Barta's rule for hard-core bosons on an octahedron

The bonds ⟨ij⟩ are 1–2, 1–3, 1–4, 1–5, 2–3, 2–4, 2–6, 3–5, 3–6, 4–5, 4–6, 5–6. N bosons, at most one to a site, have H = Σ [V nᵢnⱼ + t(bᵢ†bⱼ + bⱼ†bᵢ)]. Does Barta's rule, that E₀ ≥ min Hψ/ψ for positive ψ, apply to the lowest level E₀ of the sector named? Enclose that level.
  (a) N = 2; t = 3; V = 4; even under the site swap (1 2)(3 4)(5 6), even under the site swap (1 5)(2 6)(3 4) and even under the site swap (1 6)(2 5)(3 4)
  (b) N = 2; t = 2; V = −1; even under the site swap (1 2)(3 4)(5 6), even under the site swap (1 5)(2 6)(3 4) and even under the site swap (1 6)(2 5)(3 4)
  (c) N = 2; t = 1; V = −2; even under the site swap (1 2)(3 4)(5 6), even under the site swap (1 5)(2 6)(3 4) and even under the site swap (1 6)(2 5)(3 4)

Bounds are rounded outwards (lower ones down, upper ones up). Percentages come from the rounded numbers as printed.

(a) The amplitudes (with their weights) are ψ₁ on 110000 (2), ψ₂ on 101000 (8), ψ₃ on 100010 (2), ψ₄ on 100001 (2), ψ₅ on 001100 (1). The weight w counts the configurations that share an amplitude, up to a sign. H is symmetric for the squared norm Σ wψ², and ⟨H⟩ = Σ wψ(Hψ)/Σ wψ². Now
  (Hψ)₁ = 4ψ₁ + 12ψ₂ + 6ψ₄
  (Hψ)₂ = 3ψ₁ + 10ψ₂ + 3ψ₃ + 3ψ₄ + 3ψ₅
  (Hψ)₃ = 12ψ₂ + 4ψ₃ + 6ψ₄
  (Hψ)₄ = 6ψ₁ + 12ψ₂ + 6ψ₃
  (Hψ)₅ = 24ψ₂
The rule needs every off-diagonal element of H to be negative or zero. Around ψ₂ → ψ₁ → ψ₄ → ψ₂ the elements are 3, 6, 12. An odd number are positive, and changing the signs of amplitudes keeps the elements' product. So they cannot all be made negative, and the rule does not apply.

For an upper bound, ψ = (6, −3, 6, −5, 10) has Hψ = (−42, 21, −42, 36, −72) and ⟨H⟩ = (−504 − 504 − 504 − 360 − 720)/(72 + 72 + 72 + 50 + 100) = −432/61 ≤ −7.0819. Yet (1, 1, 1, 1, 1) goes to (22, 22, 22, 24, 24), from which the rule would give the false E₀ ≥ 22.

Making every off-diagonal element negative can only lower E₀, as replacing ψ by |ψ| shows, and then the rule holds. That matrix maps (8, 5, 8, 12, 10) to (−100, −64, −100, −156, −120), so E₀ ≥ −13. Completing squares keeps the signs:
  ⟨ψ|H + 36/5|ψ⟩ = (4/5)(10ψ₂ + 3ψ₅)² + (1/35)(28ψ₁ + 30ψ₂ + 15ψ₄)² + (1/35)(30ψ₂ + 28ψ₃ + 15ψ₄)² + (2/105)(−10ψ₂ + 9ψ₄)² + (64/15)ψ₂² ≥ 0,
so E₀ ≥ −36/5.

Hence −7.2 ≤ E₀ ≤ −7.0819, a gap of 1.7% of the trial energy's depth below the best unsymmetrized configuration (at 0). Numerically (uncertified) E₀ ≈ −7.0828, so the lower bound has over 99% of the slack.

(b) Now
  (Hψ)₁ = −ψ₁ + 8ψ₂ + 4ψ₄
  (Hψ)₂ = 2ψ₁ + 3ψ₂ + 2ψ₃ + 2ψ₄ + 2ψ₅
  (Hψ)₃ = 8ψ₂ − ψ₃ + 4ψ₄
  (Hψ)₄ = 4ψ₁ + 8ψ₂ + 4ψ₃
  (Hψ)₅ = 16ψ₂
Around ψ₂ → ψ₁ → ψ₄ → ψ₂ the elements are 2, 4, 8, so again the rule does not apply.

For an upper bound, ψ = (6, −3, 6, −3, 7) has Hψ = (−42, 23, −42, 24, −48) and ⟨H⟩ = (−504 − 552 − 504 − 144 − 336)/(72 + 72 + 72 + 18 + 49) = −2040/283 ≤ −7.2084. Yet (1, 1, 1, 1, 1) goes to (11, 11, 11, 16, 16), from which the rule would give the false E₀ ≥ 11.

With its off-diagonal elements made negative, H maps (10, 6, 10, 12, 9) to (−106, −64, −106, −128, −96), so E₀ ≥ −32/3 ≥ −10.6667. Better,
  ⟨ψ|H + 37/5|ψ⟩ = (1/185)(80ψ₂ + 37ψ₅)² + (1/5)(8ψ₁ + 10ψ₂ + 5ψ₄)² + (1/5)(10ψ₂ + 8ψ₃ + 5ψ₄)² + (2/15)(−5ψ₂ + 6ψ₄)² + (2926/555)ψ₂² ≥ 0,
so E₀ ≥ −37/5.

Hence −7.4 ≤ E₀ ≤ −7.2084, a gap of 3.1% of the trial energy's depth below the best unsymmetrized configuration (at −1). Numerically E₀ ≈ −7.2170, so the lower bound has 96% of the slack.

(c) Now
  (Hψ)₁ = −2ψ₁ + 4ψ₂ + 2ψ₄
  (Hψ)₂ = ψ₁ + ψ₃ + ψ₄ + ψ₅
  (Hψ)₃ = 4ψ₂ − 2ψ₃ + 2ψ₄
  (Hψ)₄ = 2ψ₁ + 4ψ₂ + 2ψ₃
  (Hψ)₅ = 8ψ₂
Around ψ₂ → ψ₁ → ψ₄ → ψ₂ the elements are 1, 2, 4, so again the rule does not apply.

For an upper bound, ψ = (10, −5, 10, −4, 8) has Hψ = (−48, 24, −48, 20, −40) and ⟨H⟩ = (−960 − 960 − 960 − 160 − 320)/(200 + 200 + 200 + 32 + 64) = −140/29 ≤ −4.8275. Yet (2, 2, 2, 3, 3) goes to (10, 10, 10, 16, 16), from which the rule would give the false E₀ ≥ 5.

With its off-diagonal elements made negative, H maps (5, 3, 5, 5, 4) to (−32, −19, −32, −32, −24), so E₀ ≥ −32/5 = −6.4. Better,
  ⟨ψ|H + 5|ψ⟩ = (1/5)(8ψ₂ + 5ψ₅)² + (2/3)(3ψ₁ + 4ψ₂ + 2ψ₄)² + (2/3)(4ψ₂ + 3ψ₃ + 2ψ₄)² + (2/21)(−4ψ₂ + 7ψ₄)² + (152/35)ψ₂² ≥ 0,
so E₀ ≥ −5.

Hence −5 ≤ E₀ ≤ −4.8275, a gap of 6.1% of the trial energy's depth below the best unsymmetrized configuration (at −2). Numerically E₀ ≈ −4.8284, so the lower bound has over 99% of the slack.